Lehmann's bounds on two ¹A₁ levels of HeH₃³⁺ (60° rhombus, R = 1.5 bohr)

Two electrons move in the continuum around fixed nuclei: H(1), He, H(2) and H(3) go round a rhombus of side R, whose angle at H(1) is 60°, where R = 1.5. In atomic units Ĥ = h₁ + h₂ + 1/r₁₂, with h = −∇²/2 − 1/r_H(1) − 2/r_He − 1/r_H(2) − 1/r_H(3). Energies omit the nuclear repulsion, 2·1/1.5 + 3·2/1.5 + 1/2.598 ≈ 5.718. The point group is C2v, with H(1) at (0, 1.30, −0.15), He at (0, 0, 0.60), H(2) at (0, −1.30, −0.15) and H(3) at (0, 0, −0.90). In the sector ¹A₁ (totally symmetric), the levels are E₀ ≤ E₁ ≤ …, with each multiplet counted once. Enclose the lowest few together.

Energy bounds are rounded outwards (lower ones and ρ down, upper ones up), and certified gaps are rounded up. The height above E₀ and its percentage come from the printed bounds.

The states of h below −0.61 are counted by the eigenvalues above 1 of its Birman–Schwinger kernel. Expanding that in 2024 Sturmians, with a bound on the rest, shows that eigenvalue number 30 is at most 0.973, so there are only 29: 12×a₁ + 7×b₂ + 7×b₁ + 3×a₂. Gaussian orbitals |i⟩ approximate those, and 4×a₁ + 2×b₂ + a₂ + 2×b₁ more allow for correlation. Bounds on their residuals prove h ≥ Σ eᵢ|i⟩⟨i| − 0.61(1 − P), where P projects on all 38. These are the main ones used below, with their radius about the centre of charge, their mean inverse distance from each kind of centre (which shows where they sit) and their e:

orbital | √⟨r²⟩ | ⟨1/r_H(1)⟩ | ⟨1/r_He⟩ | ⟨1/r_H(3)⟩ | e
1a₁ | 0.952 | 0.72 | 1.88 | 0.79 | −4.094
2a₁ | 1.38 | 0.69 | 1.00 | 1.18 | −2.675
3a₁ | 2.0 | 0.70 | 0.68 | 0.64 | −1.839
4a₁ | 2.3 | 0.54 | 0.57 | 0.56 | −1.527
5a₁ | 2.7 | 0.43 | 0.52 | 0.50 | −1.262
6a₁ | 2.9 | 0.38 | 0.45 | 0.50 | −1.226

Without repulsion a configuration has its bare energy, the sum of its e. A state with an electron outside P is only known to lie above −4.094 − 0.61 = −4.704, a ceiling on every bound from these orbitals. Bazley's projection restores part of the repulsion: by Cauchy–Schwarz, 1/r₁₂ is at least the operator that is (Q r₁₂ Q)⁻¹ on a set Q of configurations and 0 elsewhere, so that replacement lowers every level.

Alone in Q, a configuration is lifted by 1/⟨r₁₂⟩, which is less than its true ⟨1/r₁₂⟩, while the others stay at their bare energies. The lowest few are:

sector | configuration | bare | ⟨r₁₂⟩ | bare + 1/⟨r₁₂⟩ | ⟨1/r₁₂⟩
¹A₁ | (1a₁)² | −4.094 − 4.094 = −8.188 | 1.125 | −7.30 | 1.20
¹A₁ | 1a₁ 2a₁ | −4.094 − 2.675 = −6.769 | 1.446 | −6.08 | 0.969
¹A₁ | 1a₁ 3a₁ | −4.094 − 1.839 = −5.933 | 2.025 | −5.44 | 0.670
¹A₁ | 1a₁ 4a₁ | −4.094 − 1.527 = −5.621 | 2.255 | −5.18 | 0.580
¹A₁ | 1a₁ 5a₁ | −4.094 − 1.262 = −5.356 | 2.683 | −4.98 | 0.497
¹A₁ | (2a₁)² | −2.675 − 2.675 = −5.350 | 1.692 | −4.76 | 0.799
¹A₁ | 1a₁ 6a₁ | −4.094 − 1.226 = −5.320 | 2.881 | −4.97 | 0.444

That projection supplies a ρ ≤ Eₙ. Take the lowest n Ritz functions ψ of K correlated Gaussians, with upper bounds λ and residuals r = (Ĥ − λ)ψ. If their matrix of (Ĥ − x)(Ĥ − ρ) has k negative eigenvalues, then at least k levels lie between x and ρ, so Eₙ₋ₖ > x. That is Lehmann's bound. Even with half its kinetic energy, h is certified to stay above −6.4. So with T the electrons' kinetic energy and any s > 0, Ĥ + c ≥ (T + s)/2 for c = 12.8 + s/2. Dividing the product by Ĥ + c gives a weighted bound, in which (ρ + c)μ takes the place of ‖r‖² when x is near λ, for a certified μ ≥ 2⟨r|(T + s)⁻¹|r⟩. For comparison, "one by one" estimates the gap from applying that to single functions from the top down, each taking as its ρ the better of the result for the level above and Bazley's bound on it.

¹A₁ has 16·17/2 (a₁⊗a₁) + 9·10/2 (b₂⊗b₂) + 9·10/2 (b₁⊗b₁) + 4·5/2 (a₂⊗a₂) = 236 configurations. With Q made from the lowest orbitals:

orbitals | size of Q | E₀ ≥ | E₁ ≥ | E₂ ≥
1 | 1 | −7.300 | −6.769 | −5.933
2 | 3 | −7.276 | −6.032 | −5.933
3 | 4 | −7.268 | −6.029 | −5.933
4 | 5 | −7.265 | −6.029 | −5.933
6 | 12 | −7.243 | −6.020 | −5.411
9 | 20 | −7.239 | −6.003 | −5.410
13 | 34 | −7.234 | −5.992 | −5.407
29 | 140 | −7.225 | −5.982 | −5.392
33 | 184 | −7.200 | −5.971 | −5.368
38 | 236 | −7.177 | −5.929 | −5.361

Take n = 2, ρ = −5.361, s = 2 and c = 13.8. In brackets is each Ritz value's gap to its weighted lower bound, with both rounded outwards:

K | λ₀ | λ₁ | seconds
8 | −7.080 (0.411) | −5.814 (1.655) | 0.7
16 | −7.106 (0.168) | −5.851 (0.759) | 1.3
32 | −7.118 (0.037) | −5.870 (0.166) | 3.2
64 | −7.1207 (0.0066) | −5.874 (0.033) | 8.9
128 | −7.12123 (0.00087) | −5.8747 (0.0045) | 27
256 | −7.12129 (0.00013) | −5.87486 (0.00067) | 99

At K = 256, the certified gaps compare with the estimates from the matrix's diagonal alone:

level | ‖r‖²/(ρ − λ) | unweighted gap | μ(ρ + c)/(ρ − λ) | weighted gap | one by one
E₀ | 0.158/1.76029 ≈ 0.090 | 0.090 | 2.51×10⁻⁵·8.439/1.76029 ≈ 0.00012 | 0.00013 | 0.00016
E₁ | 0.166/0.51386 ≈ 0.32 | 0.33 | 4.01×10⁻⁵·8.439/0.51386 ≈ 0.00066 | 0.00067 | 0.00066

level | leading configurations (uncertified) | best enclosure | height above E₀
E₀ | (1a₁)² 94% | [−7.12142, −7.12129] | —
E₁ | 1a₁ 2a₁ 90% | [−5.87553, −5.87486] | [1.24576, 1.24656] (±0.032%)